A lower bound worked in full for the 2-methylallyl radical (C₄H₇) with its H1–C1–C2–C3 dihedral at 110°, (3e, 3o)

The model geometry is Cs, with these bond lengths in Å: C1–C2, C2–C4 1.38; C2–C3 1.51; C1–H1, C4–H6 1.08; C1–H2, C4–H7 1.07; C3–H3, C3–H4 1.09; C3–H5 1.09. Angles: C1–C2–C3 119°, H5–C3–C2 110°, H3–C3–C2 111°, H1–C1–C2 121°, H2–C1–C2 122°. Dihedrals: C1–C2–C3–H5 90°, H3–C3–C2–C1 −151°, H1–C1–C2–C3 −179°, H2–C1–C2–C3 1°, H4–C3–C2–C1 −29°. From there the two halves turn rigidly about C1–C2, until the dihedral H1–C1–C2–C3 is 110°. H is the Coulomb Hamiltonian of 3 electrons in the 3 natural orbitals of a doublet CASSCF/6-31G solution, with 14 inner orbitals kept full.

Orbitals (main atomic weights):
1: π(C2–C4); C4 2p 51%, C2 2p 45%
2: C1 2p
3: π*(C2–C4); C2 2p 49%, C4 2p 46%

With E_pq = Σ_σ a†_pσ a_qσ, and leaving out the constant energy of the nuclei and inner orbitals, H = Σ h_pq E_pq + ½ Σ (pq|rs)(E_pq E_rs − δ_qr E_ps). The integrals below, rounded to whole millihartrees (mEh), define this finite model, whose lower bounds say nothing about the continuum. Those not related to them by permutation symmetry are zero.
h₁₁ = −1050, h₂₂ = −874, h₃₃ = −786, h₁₂ = −12, h₁₃ = −37, h₂₃ = −18
(11|11) = 440, (22|22) = 526, (33|33) = 466, (11|22) = 264, (11|33) = 444, (22|33) = 273
(12|12) = 10, (13|13) = 135, (23|23) = 10
(11|12) = −20, (11|13) = −5, (11|23) = 21, (12|13) = 21, (12|22) = 36, (12|23) = −9, (12|33) = −18, (13|22) = 41, (13|23) = −19, (13|33) = 5, (22|23) = −34, (23|33) = 21

Enclose its lowest doublet energy E by a trial state and a certificate short enough to check.

Energy bounds are rounded outwards (lower ones down, upper ones up), and floors on eigenvalues and the certificate's constant are rounded down. Gaps come from the printed energies.

The determinant Φ with occupations |210⟩ has E₀ = 2h₁₁ + h₂₂ + (11|11) + 2(11|22) − (12|12) = −2016. These orthogonal functions have its spin:
E₃₁²Φ/2, with coupling to Φ (13|13) = 135, lies −2h₁₁ + 2h₃₃ − (11|11) + (33|33) − 2(11|22) + 2(22|33) + (12|12) − (23|23) = 572 above it
E₂₁E₃₁Φ, with coupling to Φ (12|13) = 21, lies −2h₁₁ + h₂₂ + h₃₃ − (11|11) + (22|22) − 2(11|22) + 2(22|33) + (12|12) − (23|23) = 544 above it
E₃₁E₃₂Φ, with coupling to Φ (13|23) = −19
On Φ and these, H − E₀ has the lower triangle [0; 135, 572; 21, −31, 544; −19, 29, 9, 613]. The coefficients 1, −0.23, −0.05, 0.04 give E ≤ −2016 − 34.403/1.057 ≤ −2048.54. Full CI, which is numerically exact, gives E ≤ −2049.193, so the correlation energy E₀ − E is 33.193 mEh.

On 3 electrons, H is a sum over pairs of K = (h + h′)/2 + v, where h and h′ act on the pair's two electrons and v is their repulsion. A doublet has on average 1.5 singlet and 1.5 triplet pairs. Each costs at least K's lowest eigenvalue for its spin (the D condition). The normalized pair 11 has 2×(−1050)/2 + 440 = −610.0, and 12 has (−1050 − 874)/2 + 264 ± 10. Here are K's blocks, as rounded lower triangles, each with a floor on its eigenvalues that was proved by exact elimination.
Singlet 11, 12, 13, 22, 23, 33: [−610.0; −36.8, −688.0; −33.2, 33.0, −339.0; 10.0, 42.4, −12.7, −348.0; 29.7, 13.5, −43.0, −60.8, −547.0; 135.0, −26.9, −19.1, 10.0, 17.0, −320.0] ≥ −717.7
Triplet 12, 13, 23: [−708.0; −9.0, −609.0; −31.5, −5.0, −567.0] ≥ −715.7
So E ≥ −1.5×717.7 − 1.5×715.7 = −2150.1, a gap of 304% of the correlation energy.

Holes give the Q condition. The full shell has the Fock elements F₁₁ = −1050 + 440 + 2×264 − 10 + 2×444 − 135 = 661, F₂₂ = −874 + 526 + 2×264 − 10 + 2×273 − 10 = 706, F₃₃ = −786 + 466 + 2×444 − 135 + 2×273 − 10 = 969, F₁₂ = −13, F₁₃ = 54 and F₂₃ = −10, and the energy tr(h + F) = −374. Its 3 holes have −F for h and the same repulsion, and form 1.5 singlet and 1.5 triplet pairs.
Singlet 11, 12, 13, 22, 23, 33: [−221.0; −19.1, −409.5; −45.3, 47.0, −236.0; 10.0, 60.1, −12.7, −180.0; 29.7, 5.0, −30.5, −41.0, −554.5; 135.0, −26.9, −31.1, 10.0, 36.8, −503.0] ≥ −588.1
Triplet 12, 13, 23: [−429.5; 5.0, −506.0; −23.0, 7.5, −574.5] ≥ −579.0
So E ≥ −374 − 1.5×588.1 − 1.5×579.0 ≥ −2124.7, a gap of 227%.

Subtracting squares first does better. Let γ_pq = ⟨E_pq⟩ and Γ_pq,rs = Σ_στ ⟨a†_pσ a†_qτ a_sτ a_rσ⟩ = Γ_qp,sr = Γ_rs,pq in a real state, so that ⟨H⟩ = Σ h_pq γ_pq + ½ Σ (pr|qs) Γ_pq,rs. ‖B‖² is ⟨B†B⟩ summed over any spin components, P†_pq = a†_p↑a†_q↓ + a†_q↑a†_p↓ (one term if p = q), and σ_pq = a†_p σ a_q with Pauli's matrices.
s₁ = ‖P†₁₁ + 0.24P†₃₃ − 0.21P†₁₂ + 0.08P†₂₃‖² = 1.1586 − 1.0441γ₁₁ − 0.0505γ₂₂ − 0.064γ₃₃ + 0.42γ₁₂ + 0.0336γ₁₃ − 0.0384γ₂₃ + 0.5Γ₁₁,₁₁ + 0.0441Γ₁₂,₁₂ + 0.0441Γ₁₂,₂₁ + 0.0064Γ₂₃,₂₃ + 0.0064Γ₂₃,₃₂ + 0.0288Γ₃₃,₃₃ − 0.42Γ₁₁,₁₂ + 0.16Γ₁₁,₂₃ + 0.24Γ₁₁,₃₃ − 0.0336Γ₁₂,₂₃ − 0.0336Γ₁₂,₃₂ − 0.1008Γ₁₂,₃₃ + 0.0384Γ₂₃,₃₃
s₂ = ‖P†₁₃ − 0.63P†₂₂ − 0.52P†₁₁ − 0.13P†₃₃‖² = 2.6842 − 1.2704γ₁₁ − 0.3969γ₂₂ − 1.0169γ₃₃ + 1.3γ₁₃ + 0.1352Γ₁₁,₁₁ + Γ₁₃,₁₃ + Γ₁₃,₃₁ + 0.19845Γ₂₂,₂₂ + 0.00845Γ₃₃,₃₃ − 1.04Γ₁₁,₁₃ + 0.3276Γ₁₁,₂₂ + 0.0676Γ₁₁,₃₃ − 1.26Γ₁₃,₂₂ − 0.26Γ₁₃,₃₃ + 0.0819Γ₂₂,₃₃
s₃ = ‖P†₁₃ + 0.24P†₁₂‖² = 2.1152 − 1.0576γ₁₁ − 0.0576γ₂₂ − γ₃₃ − 0.48γ₂₃ + 0.0576Γ₁₂,₁₂ + 0.0576Γ₁₂,₂₁ + Γ₁₃,₁₃ + Γ₁₃,₃₁ + 0.48Γ₁₂,₁₃ + 0.48Γ₁₂,₃₁
s₄ = ‖P†₂₂ − 0.76P†₁₁ + 0.21P†₁₃ − 0.18P†₃₃‖² = 1.6982 − 0.6217γ₁₁ − γ₂₂ − 0.0765γ₃₃ + 0.3948γ₁₃ + 0.2888Γ₁₁,₁₁ + 0.0441Γ₁₃,₁₃ + 0.0441Γ₁₃,₃₁ + 0.5Γ₂₂,₂₂ + 0.0162Γ₃₃,₃₃ − 0.3192Γ₁₁,₁₃ − 0.76Γ₁₁,₂₂ + 0.1368Γ₁₁,₃₃ + 0.42Γ₁₃,₂₂ − 0.0756Γ₁₃,₃₃ − 0.18Γ₂₂,₃₃
s₅ = ‖P†₂₂ + 0.15P†₁₂‖² = 1.045 − 0.0225γ₁₁ − 1.0225γ₂₂ − 0.3γ₁₂ + 0.0225Γ₁₂,₁₂ + 0.0225Γ₁₂,₂₁ + 0.5Γ₂₂,₂₂ + 0.3Γ₁₂,₂₂
s₆ = ‖σ₁₃ − 0.23σ₃₁ + 0.06σ₂₂ − 0.05σ₂₁‖² = 0.1662γ₁₁ + 0.0108γ₂₂ + 3γ₃₃ − 0.018γ₁₂ − 0.005Γ₁₂,₁₂ − 0.0025Γ₁₂,₂₁ − 2.1058Γ₁₃,₁₃ − 1.0529Γ₁₃,₃₁ − 0.0108Γ₂₂,₂₂ + 0.3Γ₁₁,₂₃ + 1.38Γ₁₁,₃₃ − 0.046Γ₁₂,₁₃ + 0.018Γ₁₂,₂₂ − 0.1848Γ₁₂,₂₃ − 0.023Γ₁₂,₃₁ − 0.0924Γ₁₂,₃₂

In ⟨H⟩ − 138.7s₁ − 80s₂ − 77.7s₃ − 25s₄ − 113.5s₅ − 35.6s₆, these coefficients change:
constant: −1.1586×138.7 − 2.6842×80 − 2.1152×77.7 − 1.6982×25 − 1.045×113.5 ≥ −700.85
γ₁₁: −1050 + 1.0441×138.7 + 1.2704×80 + 1.0576×77.7 + 0.6217×25 + 0.0225×113.5 − 0.1662×35.6 ≈ −709.2
γ₂₂: −874 + 0.0505×138.7 + 0.3969×80 + 0.0576×77.7 + 25 + 1.0225×113.5 − 0.0108×35.6 ≈ −690.1
γ₃₃: −786 + 0.064×138.7 + 1.0169×80 + 77.7 + 0.0765×25 − 3×35.6 ≈ −722.96
γ₁₂: −24 − 0.42×138.7 + 0.3×113.5 + 0.018×35.6 ≈ −47.56
γ₁₃: −74 − 0.0336×138.7 − 1.3×80 − 0.3948×25 ≈ −192.53
γ₂₃: −36 + 0.0384×138.7 + 0.48×77.7 ≈ 6.62
Γ₁₁,₁₁: 220 − 0.5×138.7 − 0.1352×80 − 0.2888×25 ≈ 132.61
Γ₁₂,₁₂: 264 − 0.0441×138.7 − 0.0576×77.7 − 0.0225×113.5 + 0.005×35.6 ≈ 251.03
Γ₁₂,₂₁: 10 − 0.0441×138.7 − 0.0576×77.7 − 0.0225×113.5 + 0.0025×35.6 ≈ −3.06
Γ₁₃,₁₃: 444 − 80 − 77.7 − 0.0441×25 + 2.1058×35.6 ≈ 360.16
Γ₁₃,₃₁: 135 − 80 − 77.7 − 0.0441×25 + 1.0529×35.6 ≈ 13.68
Γ₂₂,₂₂: 263 − 0.19845×80 − 0.5×25 − 0.5×113.5 + 0.0108×35.6 ≈ 178.26
Γ₂₃,₂₃: 273 − 0.0064×138.7 ≈ 272.11
Γ₂₃,₃₂: 10 − 0.0064×138.7 ≈ 9.11
Γ₃₃,₃₃: 233 − 0.0288×138.7 − 0.00845×80 − 0.0162×25 ≈ 227.92
Γ₁₁,₁₂: −40 + 0.42×138.7 ≈ 18.25
Γ₁₁,₁₃: −10 + 1.04×80 + 0.3192×25 = 81.18
Γ₁₁,₂₂: 10 − 0.3276×80 + 0.76×25 ≈ 2.79
Γ₁₁,₂₃: 42 − 0.16×138.7 − 0.3×35.6 ≈ 9.13
Γ₁₁,₃₃: 135 − 0.24×138.7 − 0.0676×80 − 0.1368×25 − 1.38×35.6 ≈ 43.76
Γ₁₂,₁₃: 42 − 0.48×77.7 + 0.046×35.6 ≈ 6.34
Γ₁₂,₂₂: 72 − 0.3×113.5 − 0.018×35.6 ≈ 37.31
Γ₁₂,₂₃: −18 + 0.0336×138.7 + 0.1848×35.6 ≈ −6.76
Γ₁₂,₃₁: 42 − 0.48×77.7 + 0.023×35.6 ≈ 5.52
Γ₁₂,₃₂: 82 + 0.0336×138.7 + 0.0924×35.6 ≈ 89.95
Γ₁₂,₃₃: −38 + 0.1008×138.7 ≈ −24.02
Γ₁₃,₂₂: −18 + 1.26×80 − 0.42×25 = 72.3
Γ₁₃,₃₃: 10 + 0.26×80 + 0.0756×25 = 32.69
Γ₂₂,₃₃: 10 − 0.0819×80 + 0.18×25 ≈ 7.95
Γ₂₃,₃₃: 42 − 0.0384×138.7 ≈ 36.67
Sharing each, unrounded, among its equal moments gives new integrals, and a new K.
Singlet 11, 12, 13, 22, 23, 33: [−443.97; −3.91, −451.67; −10.67, 7.59, −342.23; 2.79, 9.57, 51.12, −333.58; 6.45, −6.54, −48.89, −45.74, −425.30; 43.76, −16.98, −44.95, 7.95, 28.27, −267.11] ≥ −454.24
Triplet 12, 13, 23: [−445.56; 2.06, −369.59; −0.22, −10.89, −443.53] ≥ −445.63
So E ≥ −700.85 − 1.5×454.24 − 1.5×445.63 ≥ −2050.66, a gap of 4.4%, and with the short trial state −2050.66 ≤ E ≤ −2048.54.

What each square buys, with the weights optimized afresh each time:
square | E ≥ with those up to it | E ≥ with all but it
s₁ | −2096.1 | −2061.2
s₂ | −2063.6 | −2082.8
s₃ | −2057.1 | −2060.3
s₄ | −2053.8 | −2055.6
s₅ | −2052.5 | −2053.8
s₆ | −2050.6 | −2052.5

A semidefinite program over all squares of aa, a†a† and a†a (DQG) certifies −2049.318 (a gap of 0.38%, in 0.01 s). Adding T1 and T2′, the sums of two squares of cubic operators whose three-electron terms cancel, gives −2049.194 (exact but for rounding).